Second-order perturbation theory made rigorous: a lower bound on the ²P energy of Ta⁶⁶⁺

In Ta⁶⁶⁺, N = 7 electrons move around a fixed nucleus of charge Z = 73. In atomic units their nonrelativistic Hamiltonian is H = Σ h_i + Σ 1/r_ij, with h = −½∇² − Z/r and the second sum over the 21 pairs. We bound E, the lowest energy with total spin S = 1/2, orbital angular momentum L = 1 and even parity, in the continuum and not just in a basis set. H conserves those and the z components of S and L, so we fix them all. States and levels of H always mean those of this sector. Working is shown rounded, but the final bounds have been verified in interval arithmetic from the exact integrals. Bounds on E are rounded outwards, and the windows between them come from the printed numbers. Some other working uses unrounded values, so its last digits may not match, and a number printed as zero may only be small.

Shells and pairs
The levels of h are −Z²/2n², which is −2664.5 for the K shell (1s) and −666.125 for the L shell (2s and 2p). Call everything orthogonal to them external, or X. There h ≥ −Z²/18 = −296.1. The lowest occupation of the shells is K²L⁵, with a one-electron energy of −(13/8)Z² = −8659.625. Its only ²P term comes from the configuration 1s² 2s 2p⁴. Call it Φ. Here are the hydrogenic pair states ψ, with the mean number of pairs that Φ has in each. The last column is the squared norm of the part of ψ/r₁₂ in which both electrons are external.
pair | number | ⟨r₁₂⟩ | ⟨1/r₁₂⟩ | both external
1s² ¹S | 1 | 0.02997 | 45.62 | 1021
1s2s ¹S | 1/2 | 0.08453 | 16.92 | 194
1s2s ³S | 3/2 | 0.08577 | 13.72 | 5.27
1s2p ¹P° | 2 | 0.06998 | 18.97 | 101
1s2p ³P° | 6 | 0.07372 | 16.48 | 23.4
2s² ¹S | 0 | 0.1160 | 10.98 | –
2s2p ¹P° | 2 | 0.09214 | 13.97 | 68.4
2s2p ³P° | 2 | 0.1220 | 9.695 | 8.49
2p² ¹S | 1/3 | 0.09359 | 15.83 | 175
2p² ³P | 4 | 0.09889 | 11.98 | 19.2
2p² ¹D | 5/3 | 0.09677 | 13.52 | 68.4
The pairs 2s² ¹S and 2p² ¹S have the same symmetry. The element between them is 0.02586 for r₁₂.

The upper bound
Summed over the pairs, the repulsion is 45.62 + (1/2)·16.92 + (3/2)·13.72 + 2·18.97 + 6·16.48 + 2·13.97 + 2·9.695 + (1/3)·15.83 + 4·11.98 + (5/3)·13.52 = 334.5, so the hydrogenic state has the energy −8325.1. With Z − q in place of Z in its orbitals, it has −(13/8)(Z² − q²) + 4.582(Z − q). That is least at q = 1.41, and gives E ≤ −8328.3. Hydrogenic orbitals with the separate charges 72.6 for 1s, 71.1 for 2s and 70.1 for 2p, made orthogonal in order of n, give E ≤ −8330.3.

Floors under the other states
Bazley's inequality says that 1/r₁₂ ≥ Π(Π r₁₂ Π)⁻¹Π for any projector Π on pair states. For each pair we may choose Π according to where the other electrons are, since that commutes with everything that acts on the pair. Take Π to project on the KK, KL or LL pair states, whichever makes the number of K electrons 2. The resulting Hamiltonian conserves the occupation of the shells. With two K electrons, each pair within the K and L shells keeps a repulsion of 1/⟨r₁₂⟩. The exception is 2s² ¹S with 2p² ¹S, whose 2 × 2 matrix has to be inverted. That gives them 9.190 and 11.39, with −2.539 between them. All other pairs keep nothing.

In K²L⁴X, the K and L electrons must have spin 0 or 1. Of such terms, 1s² 2s² 2p² with 1s² 2p⁴ ³P keeps the least repulsion, 33.37 + 11.83 + 3·11.66 + 14.29 + 3·13.57 + 9.190 + 10.85 + 3·8.196 + 10.11 = 189.9 in 1s² 2s² 2p², likewise 204.8 in 1s² 2p⁴, and −1.5 between them. The lower eigenvalue of that matrix is 189.8. In the same way, each other occupation that occurs in the sector has a floor under its energy.
occupation | one-electron energy ≥ | lowest term | repulsion kept | floor
K²L⁴X | −8289.6 | 1s² 2s² 2p² with 1s² 2p⁴ ³P | 189.8 | −8099.8
K²L³X² | −7919.5 | 1s² 2s² 2p with 1s² 2p³ ²P° | 134.2 | −7785.2
KL⁶ | −6661.2 | – | 0 | −6661.2
KL⁵X | −6291.2 | – | 0 | −6291.2
KL⁴X² | −5921.1 | – | 0 | −5921.1
L⁶X | −4292.8 | – | 0 | −4292.8
L⁵X² | −3922.7 | – | 0 | −3922.7
Of the remaining occupations that symmetry doesn't rule out, K²L²X³ has the lowest floor, −7460.6.
Φ itself keeps a repulsion of 266.3, for an energy of −8393.3. So far, then, E ≥ −8393.4.

Treating Φ exactly
We needn't give up any repulsion in Φ. Let μ = ⟨Φ|H|Φ⟩ = −8325.1, and let R = (H − μ)Φ be the residual. Divide the states orthogonal to Φ into parts, such that H is at least the operator that equals μ + g_c on part c, and let w_c be the squared norm of R in that part. For a state aΦ + Σ χ_c, completing the square in each χ_c gives
⟨H − μ + x⟩ ≥ x|a|² + Σ [2 Re(a⟨χ_c|R⟩) + (x + g_c)|χ_c|²] ≥ [x − Σ w_c/(x + g_c)]|a|².
So E ≥ μ − x whenever every x + g_c is positive and x ≥ Σ w_c/(x + g_c). This is the Feshbach–Schur, or Löwdin, bound. Each gap g_c is a floor less μ.

Since Φ is an eigenstate of Σ h_i, R is just the part of (Σ 1/r_ij)Φ that is orthogonal to Φ. Its weight in K²L³X² is 2·68.4 + 2·8.49 + (1/3)·175 + 4·19.2 + (5/3)·68.4 = 403. Its weight in K²L⁴X can be estimated from the spherical mean Y(r) of the potential that an outer electron feels from the others. The external part of Y times its orbital has a squared norm of ⟨Y²⟩ less the part within K and L, which is 7106 − 6322 = 784 for 2s and 8328 − 7580 = 748 for 2p. That adds up to 3777 over the outer electrons, and with exchange and the other moves it is 3198. Its whole squared norm is the variance σ² = 5812, and the lowest gap is g = 225.3. Temple's inequality would give x = σ²/g = 25.8. Our inequality with a single part needs x(x + 225.3) = 5812, or x = 23.4. But not all of R lies at the lowest floor. With one part for each occupation, x = 14.8:
part | weight w | gap g | w/(x + g)
K²L⁴X | 3198 | 225.3 | 13.3
K²L³X² | 403 | 539.9 | 0.7
KL⁶ | 180 | 1664 | 0.1
KL⁵X | 537 | 2034 | 0.3
KL⁴X² | 446 | 2404 | 0.2
L⁶X | 26.5 | 4032 | 0.0
L⁵X² | 1021 | 4402 | 0.2

Step 1
We can divide a part further by the hydrogenic shell n of its external electrons, counting the continuum as n = ∞. Beyond shell n, each has h ≥ −Z²/2(n + 1)². At each step we try separating the next shell wherever we can, as far as n = 4 for one external electron and n = 3 for two.

Fixing the angular momentum l of a lone external electron fixes the parity of the others and limits their L, which can rule out their lowest term. In each part of K²L⁴X that isn't yet divided by l, we try separating the l with the most weight among those that would raise the floor.

The Hamiltonian H′ behind the floors discards D = H − H′ ≥ 0, whose mean in Φ is Δ = 334.5 − 266.3 = 68.2. With P = |Φ⟩⟨Φ|, our bound amounts to dropping (1 − P)D(1 − P). If we drop (1 − τP)D(1 − τP) instead, R is multiplied by τ, and Φ loses (1 − τ)²Δ. Writing s = Σ w_c/(x + g_c), the condition becomes x ≥ (1 − τ)²Δ + τ²s, which at the best τ is x ≥ sΔ/(s + Δ).

Of the seven divisions that we try, we list the best two.
try | x falls by
separate n = 3 in K²L⁴X | 2.9
separate l = 1 in K²L⁴X | 0.2
use the discarded repulsion | 2.6
So we separate n = 3 in K²L⁴X. Then x = 11.9, with:
part | weight w | gap g | w/(x + g)
K²L⁴X with n = 3 for X | 1139 | 225.3 | 4.8
K²L⁴X with n ≥ 4 for X | 2059 | 354.8 | 5.6

Step 2
The floors don't need any repulsion in Φ. So where Π would put a pair's electron back in the L shell to make K²L⁵, we can instead project on pairs with that electron in shell n = 3. The largest eigenvalue of r₁₂ is under 13.62/Z with a K partner and 16.81/Z with an L partner, so that shell's floor in K²L⁴X rises by 73(2/13.62 + 4/16.81) = 28.1. But Φ then keeps only its KK repulsion, so Δ grows to 301.1.

Of the eight divisions that we try, we list the best one.
try | x falls by
separate n = 4 in K²L⁴X | 0.6
let the n = 3 electron of K²L⁴X feel the repulsion | 0.5
use the discarded repulsion | 1.7
So we use the discarded repulsion. Then x = 10.2, with s = 12.0.

Step 3
Of the eight divisions that we try, we list the best three.
try | x falls by
separate l = 1 in K²L⁴X with n = 3 for X | 0.1
separate n = 4 in K²L⁴X | 0.5
separate n = 3 in K²L³X² | 0.1
let the n = 3 electron of K²L⁴X feel the repulsion | −0.8
So we separate n = 4 in K²L⁴X. Then x = 9.7, with:
part | weight w | gap g | w/(x + g)
K²L⁴X with n = 4 for X | 316 | 354.8 | 0.9
K²L⁴X with n ≥ 5 for X | 1743 | 414.8 | 4.1

Step 4
Of the eight divisions that we try, we list the best three.
try | x falls by
separate l = 1 in K²L⁴X with n = 3 for X | 0.1
separate l = 1 in K²L⁴X with n ≥ 5 for X | 0.0
separate n = 3 in K²L³X² | 0.1
let the n = 3 electron of K²L⁴X feel the repulsion | −0.7
We keep a try only if it lowers x by at least 0.2, before rounding. Here none does, so we stop.

The proof
Take x = 9.8. The lowest gap of any state is 225.3, so every x + g_c is positive, and Σ w_c/(x + g_c) = 1138.8/235.12 + 316.01/364.64 + 1743.0/424.59 + 402.93/549.67 + 179.94/1673.7 + 537.32/2043.7 + 446.17/2413.8 + 26.529/4042.1 + 1020.9/4412.2 = 11.34. With Δ = 68.21, that makes sΔ/(s + Δ) = 9.72 ≤ x. So E ≥ μ − 9.8, with μ ≥ −8325.2.

Result
−8335.0 ≤ E ≤ −8330.3. The window of 4.7 is 1.4% of the hydrogenic state's repulsion, where Bazley's inequality alone left 63.1. For comparison, we try the hydrogenic states of six other terms, each at its best q. Three come out below our window, and the highest of those is 1s² 2s² 2p³ with 1s² 2p⁵ ²P°. It has a repulsion of 4.401Z, so with q = 1.35 its energy is at most −8341.3. That proves that the lowest ²P state lies at least 6.3 above the lowest ²P° state.